Bounds from concavity in the t–J model on the cross-linked ladder at n = 3/4

Spin-½ electrons move on an infinite one-dimensional lattice with sites A and B in each cell, and the operators c are projected so that no site is doubly occupied. Each cell's bonds, with the far end's cell offset in brackets, are of three types:
  α (legs): A–A(1), B–B(1), with t = 1, J = 1.5
  β (rungs): A–B, with t = 0.7, J = 0.73
  γ (diagonals): A–B(1), B–A(1), with t = −0.2, J = 0.06
Each site has five bonds.

  H = Σ_bonds [−t T_ij + J(S_i·S_j − (1/4) n_i n_j)],

with T_ij = Σ_σ (c†_iσ c_jσ + h.c.), n_i = n_i↑ + n_i↓ and S_i the spin at i. There are n = 3/4 electrons per site, or 3/2 per cell, and e is the ground-state energy per site. Let x = 0.7 be the hopping on the β bonds. What do energy bounds at other values of x prove about w = ⟨∂H/∂x⟩ per site, in any ground state at x = 0.7?

Bounds on e and w are rounded outwards (lower ones down, upper ones up). Gaps come from the printed numbers.

Here w = −0.5⟨T_ij on β bonds⟩, averaged over equivalent terms. The ground state at x = 0.7 is a trial state at any other x, so e(x) ≤ e(0.7) + (x − 0.7)w. A lower bound at a larger x therefore limits w from below, and one at a smaller x from above.

Lower bounds come from Anderson's argument. In a symmetry-averaged state equivalent terms have equal means, so one cell of H − μ Σ n_i has the same mean as any cluster operator h with the same total coefficient for each type of term. That mean is at least the lowest level of h over all particle numbers. All sites are equivalent. The coefficients are optimized on the sites A0 B0 A1 B1 A2, and then on A0 B0 A1 B1 A2 B2 A3 B3 A4 B4, there with T_ij and S_i·S_j allowed on further pairs, in 4 s a point. Sites are named by position, so B1 is site B of cell 1. Upper bounds are from matrix-product states of bond dimension up to 56. The gap between the two is given relative to the energy that the upper bound gains over uncorrelated sites, filled at random.

At x = 0.7, with sites numbered from 1 as listed, the coefficients on five sites, at μ = −0.22, round to
  h = −0.93 T_13 − 0.58 T_24 − 0.49 T_35 − 0.22 T_12 − 0.48 T_34 + 0.16 T_14 + 0.15 T_23 + 0.09 T_45 + 1.56 S_1·S_3 + 0.12 S_2·S_4 + 1.32 S_3·S_5 + 0.38 S_1·S_2 + 0.35 S_3·S_4 + 0.03 S_1·S_4 + 0.23 S_2·S_3 − 0.14 S_4·S_5 − 0.7 n_1 n_3 − 0.19 n_2 n_4 + 0.14 n_3 n_5 − 0.04 n_1 n_2 − 0.1425 n_3 n_4 − 0.04 n_1 n_4 − 0.05 n_2 n_3 + 0.06 n_4 n_5 + 0.36 n_1 − 0.2 n_2 + 0.78 n_3 − 0.22 n_4 − 0.28 n_5.
With 0, 1, 2, … electrons the lowest levels are about 0.00, −0.88, −1.68, −2.213, −2.216, −2.184. The proved minimum gives e ≥ [−2.2165 − 0.22 × 1.5]/2 ≥ −1.274. A separate certificate, not shown, has less rounded coefficients, and its own minimum over all particle numbers gives −1.271.

At x = 1.4, the coefficients on five sites, at μ = −0.21, round to
  h = −1.03 T_13 − 0.72 T_24 − 0.25 T_35 − 0.57 T_12 − 0.83 T_34 + 0.19 T_14 + 0.23 T_23 − 0.02 T_45 + 1.5 S_1·S_3 + 0.37 S_2·S_4 + 1.13 S_3·S_5 + 0.45 S_1·S_2 + 0.28 S_3·S_4 − 0.03 S_1·S_4 + 0.26 S_2·S_3 − 0.11 S_4·S_5 − 0.56 n_1 n_3 − 0.31 n_2 n_4 + 0.12 n_3 n_5 − 0.1625 n_1 n_2 − 0.02 n_3 n_4 − 0.06 n_1 n_4 − 0.23 n_2 n_3 + 0.26 n_4 n_5 + 0.26 n_1 + 0.15 n_2 + 0.61 n_3 − 0.46 n_4 − 0.14 n_5.
The levels are about 0.00, −1.33, −2.28, −2.426, −2.423, −2.23. The proved minimum gives e ≥ [−2.4256 − 0.21 × 1.5]/2 ≥ −1.371. A separate certificate with less rounded coefficients gives −1.369.

The table's other lower bounds, including all those on 10 sites, come from separate certificates that are not shown. Unless stated otherwise, what follows uses the better lower bound in each row.
x | lower bound, 5 sites | lower bound, 10 sites | upper bound | uncorrelated sites | gap
0 | −1.242 | −1.140 | – | – | –
0.175 | −1.241 | −1.139 | – | – | –
0.35 | −1.244 | −1.142 | −1.085 | −0.271 | 7.0%
0.525 | −1.254 | −1.151 | – | – | –
0.7 | −1.271 | −1.163 | −1.107 | −0.271 | 6.7%
1.05 | −1.314 | −1.201 | – | – | –
1.4 | −1.369 | −1.264 | −1.221 | −0.271 | 4.5%
2.1 | −1.505 | −1.410 | – | – | –
2.8 | −1.658 | −1.568 | – | – | –

The chords from x = 0.7 are:
  to 0: w ≤ (−1.107 + 1.140)/0.7 ≤ 0.048
  to 0.175: w ≤ (−1.107 + 1.139)/0.525 ≤ 0.061
  to 0.35: w ≤ (−1.107 + 1.142)/0.35 ≤ 0.100
  to 0.525: w ≤ (−1.107 + 1.151)/0.175 ≤ 0.252
  to 1.05: w ≥ (−1.201 + 1.107)/0.35 ≥ −0.269
  to 1.4: w ≥ (−1.264 + 1.107)/0.7 ≥ −0.225
  to 2.1: w ≥ (−1.410 + 1.107)/1.4 ≥ −0.217
  to 2.8: w ≥ (−1.568 + 1.107)/2.1 ≥ −0.220
So −0.217 ≤ w ≤ 0.048, from x = 2.1 and 0. The trial state has −0.092 (uncertified). With five sites the range is −0.263 to 0.193. The short chord to 1.05 is not the best, and over so small a step the gap 0.056 amounts to 0.16 in w.

At x = 0.35 the best chords go to 1.05 and 0: w ≥ (−1.201 + 1.085)/0.7 ≥ −0.166 and w ≤ (−1.085 + 1.140)/0.35 ≤ 0.158, against −0.035 in the trial state.
At x = 1.4 the best chords go to 2.8 and 0.7: w ≥ (−1.568 + 1.221)/1.4 ≥ −0.248 and w ≤ (−1.221 + 1.163)/0.7 ≤ −0.082, against −0.204 in the trial state.
These two ranges overlap, so they do not prove that w changes at all. Concavity also fills in the table: e(0.875) is at least the average of −1.163 and −1.201, so at least −1.182, and at most −1.107 + 0.175 × (0.048) ≤ −1.098.